A particle in a wavy disc with the harmonics 2, 3 and 6

A hard wall follows (1.25ρ cos t, ρ sin t), with ρ = 1 + 0.1 cos 2t + 0.1 cos 3t + 0.02 cos 6t. Bound the lowest eigenvalue λ of the continuum −∇² inside.

Bounds, including those on the sums u and v, are rounded outwards (lower ones down, upper ones up). Percentages come from the printed bounds.

The area is 1.26275π, so Faber–Krahn gives λ ≥ 4.579. In polar coordinates, these two sums solve −∇²ψ = k²ψ exactly, for k = 2.23 and 2.29:

u = J₀(2.23r) − 0.14 J₁(2.23r) cos θ + 0.59 J₂(2.23r) cos 2θ + 0.54 J₃(2.23r) cos 3θ − 0.33 J₄(2.23r) cos 4θ − 1.1 J₅(2.23r) cos 5θ + 2.7 J₆(2.23r) cos 6θ
v = J₀(2.29r) − 0.14 J₁(2.29r) cos θ + 0.61 J₂(2.29r) cos 2θ + 0.5 J₃(2.29r) cos 3θ − 0.32 J₄(2.29r) cos 4θ − 0.95 J₅(2.29r) cos 5θ + 2.3 J₆(2.29r) cos 6θ

Along the part of the wall that symmetry doesn't repeat, with each term rounded to four decimals and left out if that gives zero:

t | r, θ | u on the wall | v on the wall
0° | 1.525, 0.0° | −0.3644 − 0.0250 + 0.2771 + 0.2017 − 0.0625 − 0.0790 + 0.0593 = 0.0072 | −0.3791 − 0.0197 + 0.2803 + 0.1929 − 0.0650 − 0.0758 + 0.0578 = −0.0086
15° | 1.429, 12.1° | −0.3167 − 0.0365 + 0.2605 + 0.1484 − 0.0346 − 0.0300 + 0.0127 = 0.0038 | −0.3381 − 0.0317 + 0.2670 + 0.1429 − 0.0362 − 0.0288 + 0.0124 = −0.0125
30° | 1.228, 24.8° | −0.1594 − 0.0546 + 0.1809 + 0.0380 + 0.0052 + 0.0179 − 0.0161 = 0.0119 | −0.1902 − 0.0515 + 0.1893 + 0.0370 + 0.0055 + 0.0173 − 0.0158 = −0.0084
45° | 1.052, 38.7° | 0.0311 − 0.0581 + 0.0546 − 0.0445 + 0.0177 + 0.0157 − 0.0049 = 0.0116 | −0.0021 − 0.0567 + 0.0579 − 0.0437 + 0.0188 + 0.0153 − 0.0049 = −0.0154
60° | 0.929, 54.2° | 0.1825 − 0.0468 − 0.0685 − 0.0724 + 0.0102 − 0.0001 + 0.0033 = 0.0082 | 0.1509 − 0.0463 − 0.0731 − 0.0715 + 0.0109 − 0.0001 + 0.0032 = −0.0260
75° | 0.858, 71.5° | 0.2735 − 0.0258 − 0.1570 − 0.0515 − 0.0026 − 0.0063 + 0.0009 = 0.0312 | 0.2437 − 0.0257 − 0.1680 − 0.0509 − 0.0028 − 0.0062 + 0.0009 = −0.0090
90° | 0.880, 90.0° | 0.2456 − 0.2032 − 0.0105 − 0.0029 = 0.0290 | 0.2151 − 0.2173 − 0.0112 − 0.0029 = −0.0163
105° | 1.002, 108.5° | 0.0907 + 0.0245 − 0.1893 + 0.0750 − 0.0046 + 0.0129 + 0.0022 = 0.0114 | 0.0579 + 0.0240 − 0.2012 + 0.0739 − 0.0049 + 0.0126 + 0.0022 = −0.0355
120° | 1.143, 125.8° | −0.0721 + 0.0397 − 0.0841 + 0.1162 + 0.0208 + 0.0004 + 0.0104 = 0.0313 | −0.1047 + 0.0382 − 0.0886 + 0.1137 + 0.0220 + 0.0004 + 0.0103 = −0.0087
135° | 1.212, 141.3° | −0.1436 + 0.0482 + 0.0608 + 0.0602 + 0.0284 − 0.0294 − 0.0108 = 0.0138 | −0.1749 + 0.0457 + 0.0637 + 0.0587 + 0.0300 − 0.0285 − 0.0106 = −0.0159
150° | 1.228, 155.2° | −0.1594 + 0.0546 + 0.1809 − 0.0380 + 0.0052 − 0.0179 − 0.0161 = 0.0093 | −0.1902 + 0.0515 + 0.1893 − 0.0370 + 0.0055 − 0.0173 − 0.0158 = −0.0140
165° | 1.254, 167.9° | −0.1840 + 0.0562 + 0.2570 − 0.1185 − 0.0233 + 0.0173 + 0.0063 = 0.0110 | −0.2139 + 0.0527 + 0.2682 − 0.1153 − 0.0246 + 0.0168 + 0.0062 = −0.0099
180° | 1.275, 180.0° | −0.2024 + 0.0553 + 0.2834 − 0.1516 − 0.0369 + 0.0377 + 0.0231 = 0.0086 | −0.2317 + 0.0516 + 0.2952 − 0.1473 − 0.0389 + 0.0364 + 0.0227 = −0.0120

A fine grid with a bound on the second derivative proves u ≥ 0.0036 and v ≤ −0.0054 on the whole wall. As v(0) = 1, a nodal domain of v lies inside, so λ ≤ 2.29² = 5.2441. If u were negative somewhere inside, that nodal domain would have the level 2.23², and so by Faber–Krahn an area of at least 1.162π. For r ≤ 0.35, |Jₘ(x)| ≤ (x/2)ᵐ/m! gives u ≥ J₀(0.7805) − 0.106 > 0. The remaining area 1.14025π is too small. So u is positive, and by Barta λ ≥ 2.23² = 4.9729. Linear programs for the coefficients, which must leave a margin for the gaps in the grid, give:

highest order | lower | upper | gap/upper | time
0 | 2.48 | 7.95 | 69% | 0.2 s
1 | 2.92 | 7.47 | 61% | 0.3 s
2 | 4.24 | 5.89 | 28% | 0.4 s
4 | 4.89 | 5.33 | 8.3% | 0.7 s
7 | 5.04 | 5.18 | 2.7% | 1.0 s
11 | 5.088 | 5.130 | 0.82% | 1.4 s
17 | 5.101 | 5.117 | 0.31% | 1.9 s

The best lower bound, 5.101, beats Faber–Krahn by 11%.